An exciton in a polarizable monolayer in a magnetic field

The Rytova–Keldysh attraction with screening length r₀ = 1 is v = ∫₀^∞ e^(−t) dt/√(r² + t²). In excitonic units the relative motion in the continuum plane has H = −½∇² + V, with V = −v + 0.125r² for equal masses and zero pseudomomentum in a field B = 1. Enclose E, the second level with angular momentum m = 1.

Bounds are rounded outwards (lower ones down, upper ones up), and coefficients so as to lower each tangent and raise the parabola. Gaps and percentages come from the printed numbers.

On radial functions, with measure r dr, H = −½(d²/dr² + (1/r)d/dr) + 0.5/r² + V. Near 0, v ≈ ln(1.123/r) + r, and far out v ≈ 1/r − 1/r³. Since V ≥ −1/r, the Coulomb level with one node, n = 5/2, gives E ≥ −1²/(2·2.5²) = −2/25. V is convex in 1/r, so it lies above its tangent at r = 2.1, 1.587 − 3.065/r. Hence E ≥ 1.587 − 3.065²/(2·2.5²) ≥ 0.835. V is concave in r², so it lies below the parabola −0.49 + 0.1456r² that touches at r = 2.7. Its frequency is ω = √0.2912, so E ≤ −0.49 + 4ω ≤ 1.669.

Some values, each from the unrounded v:
r | r·v | V | tangent | parabola
0.07 | 0.199 | −2.84 | −42.2 | −0.489
0.2 | 0.379 | −1.89 | −13.7 | −0.484
0.6 | 0.637 | −1.02 | −3.52 | −0.438
1 | 0.755 | −0.630 | −1.48 | −0.344
2 | 0.881 | 0.0594 | 0.0545 | 0.0924
4 | 0.955 | 1.76 | 0.821 | 1.84
6 | 0.977 | 4.34 | 1.08 | 4.75
10 | 0.991 | 12.4 | 1.28 | 14.1

Temple's E ≥ ⟨H⟩ − variance/(ρ − ⟨H⟩) needs a floor ρ under all but two levels of m = 1. The tangent at r = 2.6, with n = 7/2, gives 2.49 − 5.195²/(2·3.5²) ≥ 1.388, which is below E. Counting nodes in a staircase below V gives ρ = 2.55.

Lehmann's and Ritz's bounds from r (1 + αr)exp(−αr), with a geometric sequence of α chosen afresh in each row. The moments (uncertified) are Ritz's, and the variance is that of the mixture with the highest Temple bound. Gaps are relative to the last ⟨v⟩.
functions | first α | ratio | ⟨r⟩ | ⟨v⟩ | variance | lower | upper | gap/⟨v⟩ | seconds, given the α
2 | 1.4 | 1.2 | 2.61 | 0.487 | 0.47 | 1.15 | 1.72 | 1.2 | 0.01
3 | 1.7 | 1.2 | 2.51 | 0.467 | 0.16 | 1.44 | 1.61 | 0.37 | 0.01
4 | 2 | 1.2 | 2.39 | 0.477 | 0.10 | 1.490 | 1.573 | 0.18 | 0.01
6 | 2 | 1.2 | 2.50 | 0.459 | 0.028 | 1.536 | 1.562 | 0.057 | 0.02
9 | 1 | 1.2 | 2.48 | 0.459 | 0.0032 | 1.5488 | 1.5506 | 0.0039 | 0.02
13 | 0.9 | 1.2 | 2.48 | 0.459 | 3.2e-4 | 1.55007 | 1.55024 | 3.7e-4 | 0.03
18 | 1 | 1.2 | 2.48 | 0.459 | 2.0e-5 | 1.550201 | 1.550221 | 4.4e-5 | 0.04

So 1.550201 ≤ E ≤ 1.550221. Half of the variance comes from r < 2.5 with two functions, and from r < 4.7 with 18. Relative to ⟨v⟩, the earlier lower bounds fall short of the best upper one by 355% (Coulomb) and 156% (tangent).

Some low levels:
m, level | tangent | parabola | lower | upper
0, 1 | −0.671 | −0.139 | −0.36150 | −0.36146
1, 1 | 0.223 | 0.5418 | 0.46244 | 0.46245
0, 2 | 0.223 | 1.121 | 0.92686 | 0.92698
2, 1 | 0.835 | 1.121 | 1.07693 | 1.07696
1, 2 | 0.835 | 1.669 | 1.55020 | 1.55023
0, 3 | 0.835 | 2.202 | 2.01941 | 2.02031
So 2p lies at least 0.464 below 2s.